The three lowest ³Pᵉ levels of Be²⁺, with the nucleus screened at κ = 0.015

Two electrons move in continuous space around a fixed nucleus of charge 4. In atomic units,
H = p₁²/2 + p₂²/2 − 4exp(−0.015r₁)/r₁ − 4exp(−0.015r₂)/r₂ + 1/r₁₂.
The ³Pᵉ sector has L = 1, even parity and antisymmetry in the positions of 1 and 2. It has no s orbitals, so its continuum starts at E∞, the screened 2p energy of Be³⁺. Enclose its lowest levels E₁ ≤ E₂ ≤ E₃, relative to the binding energies Bₖ = E∞ − Eₖ, taking the bound on E₄ from a homotopy.

Bounds and the final ranges are rounded outwards (lower ends down, upper ends up), but Ritz values along the path to the nearest. Gaps, shortfalls and margins come from the printed numbers, unless stated otherwise.

The start. Dropping 1/r₁₂ leaves H(0), two electrons in −4exp(−0.015r)/r. Counting nodes in interval arithmetic gives −1.9405583548 ≤ E∞ ≤ −1.9405583546. Every other orbital with l ≥ 1 lies above −0.84, and twice that exceeds E∞, so below E∞ one electron stays in 2p. Screening raises a level by between 0 and 0.06:
orbital | Coulomb | screened ≥ | Coulomb + 0.06
2p | −2.00000 | −1.94056 | −1.94000
3p | −0.88889 | −0.83028 | −0.82889
4p | −0.50000 | −0.44251 | −0.44000
5p | −0.32000 | −0.26392 | −0.26000
6p | −0.22222 | −0.16781 | −0.16222
7p | −0.16327 | −0.11073 | −0.10327
8p | −0.12500 | −0.07453 | −0.06500
9p | −0.09877 | −0.05055 | −0.03877
10p | −0.08000 | −0.03416 | −0.02000
Adding E∞, the lowest ³Pᵉ levels of H(0) are at least −3.8812 (2p²), −2.7709 (2p3p), −2.3831 (2p4p), −2.2045 (2p5p), −2.1084 (2p6p), −2.0513 (2p7p), −2.0151 (2p8p), −1.9912 (2p9p) and −1.9748 (2p10p).

The homotopy. H(t) = H(0) + t/r₁₂ increases with t, so a lower bound on a level holds for all later t. Each step picks a t at which level j is still under the known bound ρ on level j + 1, and bounds level j by Temple's inequality, Eⱼ ≥ ⟨H⟩ − σ²/(ρ − ⟨H⟩), for a function of 111 terms with variance σ². It starts from H(0)'s level 7, and rounds each bound down:
t | known | ⟨H(t)⟩ | σ² | new
0.5 | E₇ ≥ −2.0151 | −2.01588 | 4.48e-7 | E₆ ≥ −2.0165
1 | E₆ ≥ −2.0165 | −2.01752 | 1.07e-6 | E₅ ≥ −2.0186
1 | E₅ ≥ −2.0186 | −2.07401 | 3.26e-6 | E₄ ≥ −2.0741
So the index falls from 7 to 4, and that level's Ritz value at t = 1 is −2.0740.

The lowest Ritz values along the path, in the homotopy's space of 111 terms:
t | E₁ | E₂ | E₃ | E₄ | E₅
0 | −3.8811 | −2.7708 | −2.3831 | −2.2045 | −2.1084
0.25 | −3.7195 | −2.6768 | −2.3286 | −2.1690 | −2.0835
0.5 | −3.5628 | −2.5874 | −2.2769 | −2.1354 | −2.0601
0.75 | −3.4110 | −2.5028 | −2.2279 | −2.1038 | −2.0381
1 | −3.2639 | −2.4230 | −2.1818 | −2.0740 | −2.0175

Temple and Lehmann. Take the bound on E₄ as ρ = −2.0741. No level lies between E₃ and ρ, so (H − E₃)(H + 2.0741) ≥ 0. Any ψ with ⟨H⟩ < −2.0741 and variance σ² then gives E₃ ≥ ⟨H⟩ − σ²/(−2.0741 − ⟨H⟩). Temple's bound uses the third Rayleigh–Ritz function, and Lehmann's the function that maximizes the right-hand side, among
ψ = AP(Ω) exp(−2r₁ − 0.98r₂) + AP(Ω − 2) exp(−3r₁ − 3r₂) − (1 ↔ 2),
where wⱼ = xⱼ + iyⱼ, A = w₁z₂ − z₁w₂, and each P(n) is any polynomial of degree n in r₁, r₂, r₁₂ (absent for n < 0). The table gives the Ritz upper bound, that function's variance, the two lower bounds, and the gap from Lehmann to Ritz.
Ω | terms | Ritz | σ² | Temple | Lehmann | gap/B₃ | seconds
1 | 4 | −1.18 | 1.45 | – | – | – | 0.04
2 | 11 | −2.146 | 0.0584 | −2.96 | −2.43 | 1.2 | 0.08
3 | 23 | −2.17957 | 0.00469 | −2.225 | −2.1878 | 0.034 | 0.2
4 | 42 | −2.18166 | 5.41e-4 | −2.1867 | −2.18228 | 0.0026 | 0.3
5 | 69 | −2.181793 | 2.06e-5 | −2.18199 | −2.181833 | 1.7e-4 | 0.8
6 | 106 | −2.1817974 | 1.40e-6 | −2.181811 | −2.1818009 | 1.5e-5 | 2
7 | 154 | −2.181797574 | 7.96e-8 | −2.18179832 | −2.18179796 | 1.6e-6 | 3
Up to Ω = 1 the Ritz value exceeds −2.0741, so no lower bound is given. At Ω = 3, by the unrounded values, Lehmann gives up about 0.0015 in ⟨H⟩ to cut σ² from 0.00469 to 0.00101. Interval arithmetic certifies −2.18179796 ≤ E₃ ≤ −2.181797574, and the upper bound gives the scale B₃ ≈ 0.2412.

A certificate of 10 terms:
ψ = (1 − 0.91r₂ + 0.082r₁₂ + 0.24r₂² − 0.076r₂r₁₂ − 0.047r₂³ + 0.012r₂²r₁₂ + 0.0064r₂⁴) A exp(−2r₁ − 0.98r₂) + (−0.2r₁r₂ + 0.52r₂r₁₂) A exp(−3r₁ − 3r₂) − (1 ↔ 2)
has ⟨H⟩ ≈ −2.18131 and σ² ≈ 6.89e-4. Subtracting 6.89e-4/0.10721 gives E₃ ≥ −2.1878, which is 0.025 B₃ short of the upper bound. Refitting without each term in turn, with unrounded coefficients, multiplies the shortfall by 12, 9.7, 1.8, 3.2, 2.3, 2.1, 2.2, 3.8, 1.1, 1.6.

Uncertified moments of three trial functions for E₃, where a cusp is the mean logarithmic slope of ψ/A at contact:
function | Ritz, Ω = 3 | Lehmann, Ω = 3 | Ritz, Ω = 7
⟨r₁⟩ = ⟨r₂⟩ | 4.046 | 3.897 | 4.258
⟨r₁₂⟩ | 6.990 | 6.703 | 7.406
⟨1/r₁₂⟩ | 0.1881 | 0.2010 | 0.1786
cusp in r₁ (Kato's value: −2) | −1.997 | −2.008 | −2.000
cusp in r₁₂ (Kato's value: 0.25) | 0.167 | 0.188 | 0.247

Level 2. The lower bound on E₃, rounded down, now serves as ρ = −2.182, with
ψ = AP(Ω) exp(−2r₁ − 1.3r₂) + AP(Ω − 2) exp(−3r₁ − 3r₂) − (1 ↔ 2).
Ω | terms | Ritz | σ² | Temple | Lehmann | gap/B₂ | seconds
1 | 4 | −2.38 | 0.0597 | −2.69 | −2.64 | 0.54 | 0.04
2 | 11 | −2.4217 | 0.00403 | −2.439 | −2.4281 | 0.013 | 0.09
3 | 23 | −2.42296 | 4.15e-4 | −2.4247 | −2.42364 | 0.0014 | 0.2
4 | 42 | −2.423033 | 2.77e-5 | −2.42315 | −2.423117 | 1.7e-4 | 0.3
5 | 69 | −2.4230347 | 3.37e-6 | −2.423049 | −2.4230443 | 2.0e-5 | 0.7
6 | 106 | −2.42303486 | 3.22e-7 | −2.4230362 | −2.42303585 | 2.1e-6 | 1
So −2.42303585 ≤ E₂ ≤ −2.42303486, and the upper bound gives the scale B₂ ≈ 0.4825.

A certificate of 9 terms:
ψ = (1 − 0.082r₁ + 0.38r₁₂ − 0.28r₂² − 0.28r₂r₁₂ + 0.031r₂²r₁₂ − 0.0053r₂⁴) A exp(−2r₁ − 1.3r₂) + (0.74 + 2.1r₂) A exp(−3r₁ − 3r₂) − (1 ↔ 2)
has ⟨H⟩ ≈ −2.42259 and σ² ≈ 0.00111. Subtracting 0.00111/0.24059 gives E₂ ≥ −2.4273, which is 0.0088 B₂ short of the upper bound. Refitted without each term in turn, the shortfall grows by factors of 9.0, 1.7, 6.1, 5.6, 3.5, 1.6, 1.4, 3.3, 2.3.

What mattered for E₂. With the space at Ω = 5 restricted in one way at a time, the unrounded bounds lie this far from the unrounded Ritz value at Ω = 6, in units of B₂:
restriction | terms | Ritz above | Lehmann below
full space | 69 | 2.6e-7 | 2.0e-5
without exp(−3r₁ − 3r₂) | 56 | 2.9e-6 | 1.5e-4
no r₁₂ in P | 27 | 0.0049 | 0.022
even powers of r₁₂ in P | 42 | 3.3e-4 | 0.011
P linear in r₁₂ | 46 | 3.1e-5 | 0.0013
P quadratic in r₁₂ | 58 | 9.4e-7 | 7.8e-5

Level 1. The lower bound on E₂, rounded down, now serves as ρ = −2.424, with
ψ = AP(Ω) exp(−2r₁ − 2r₂) + AP(Ω − 2) exp(−4.4r₁ − 4.4r₂) − (1 ↔ 2).
Ω | terms | Ritz | σ² | Temple | Lehmann | gap/B₁ | seconds
0 | 1 | −3.224 | 0.103 | −3.36 | −3.36 | 0.10 | 0.02
1 | 3 | −3.2612 | 0.0119 | −3.276 | −3.2694 | 0.0062 | 0.03
2 | 8 | −3.263886 | 6.60e-4 | −3.26468 | −3.26446 | 4.3e-4 | 0.08
3 | 16 | −3.263936 | 1.02e-4 | −3.26406 | −3.264023 | 6.6e-5 | 0.2
5 | 47 | −3.26394336 | 3.26e-6 | −3.2639473 | −3.2639457 | 1.8e-6 | 0.4
So −3.2639457 ≤ E₁ ≤ −3.26394336, and the upper bound gives the scale B₁ ≈ 1.323.

A certificate of 8 terms:
ψ = (1 + 0.18r₁₂ + 0.14r₂² − 0.077r₁r₂ + 0.13r₂r₁₂ − 0.054r₁₂² − 0.03r₂²r₁₂ + 0.0063r₁₂³) A exp(−2r₁ − 2r₂) − (1 ↔ 2)
has ⟨H⟩ ≈ −3.263290 and σ² ≈ 7.95e-4. Subtracting 7.95e-4/0.83929 gives E₁ ≥ −3.26424, which is 2.2e-4 B₁ short of the upper bound. Refitted without each term in turn, the shortfall grows by factors of 360, 14, 16, 6.7, 4.1, 4.1, 2.0, 1.9.

Where the slack in E₁ is. By quadrature, each range of the larger distance holds these shares of the Ritz function's probability and variance:
max(r₁, r₂) | probability at Ω = 3 | σ² at Ω = 2 | σ² at Ω = 3
below 0.5 | 0.2% | 7.8% | 3.6%
0.5 to 1 | 8.6% | 22.8% | 36.8%
1 to 2 | 62.0% | 34.2% | 45.9%
2 to 5 | 29.2% | 35.0% | 13.1%
above 5 | < 0.1% | 0.2% | 0.6%

What the starting level buys:
start at t = 0 | steps in t | E₄ ≥ | margin over E₃'s upper bound, in B₃
E₄ ≥ −2.2045 | none | −2.2045 | too low
E₅ ≥ −2.1084 | 0.7 | −2.111 | 0.29
E₆ ≥ −2.0513 | 0.585, 1 | −2.0742 | 0.45
E₇ ≥ −2.0151 | 0.5, 1, 1 | −2.0741 | 0.45
E₈ ≥ −1.9912 | 0.43, 0.86, 1, 1 | −2.0741 | 0.45
E₉ ≥ −1.9748 | 0.375, 0.75, 1, 1, 1 | −2.0741 | 0.45

What follows. One unit of energy is about 27.211 eV, and the approximate values come from the lower ends. The last 2 columns show how far each lower bound falls short of the best upper one, divided by that level's scale.
k | Bₖ | ≈ Bₖ in eV | H(0) | Lehmann
1 | 1.32338500 to 1.32338735 | 36.0 | 0.47 | 1.8e-6
2 | 0.48247650 to 0.48247750 | 13.1 | 0.72 | 2.1e-6
3 | 0.241239219 to 0.241239606 | 6.56 | 0.83 | 1.6e-6
The fourth ³Pᵉ level is bound by at most 0.14.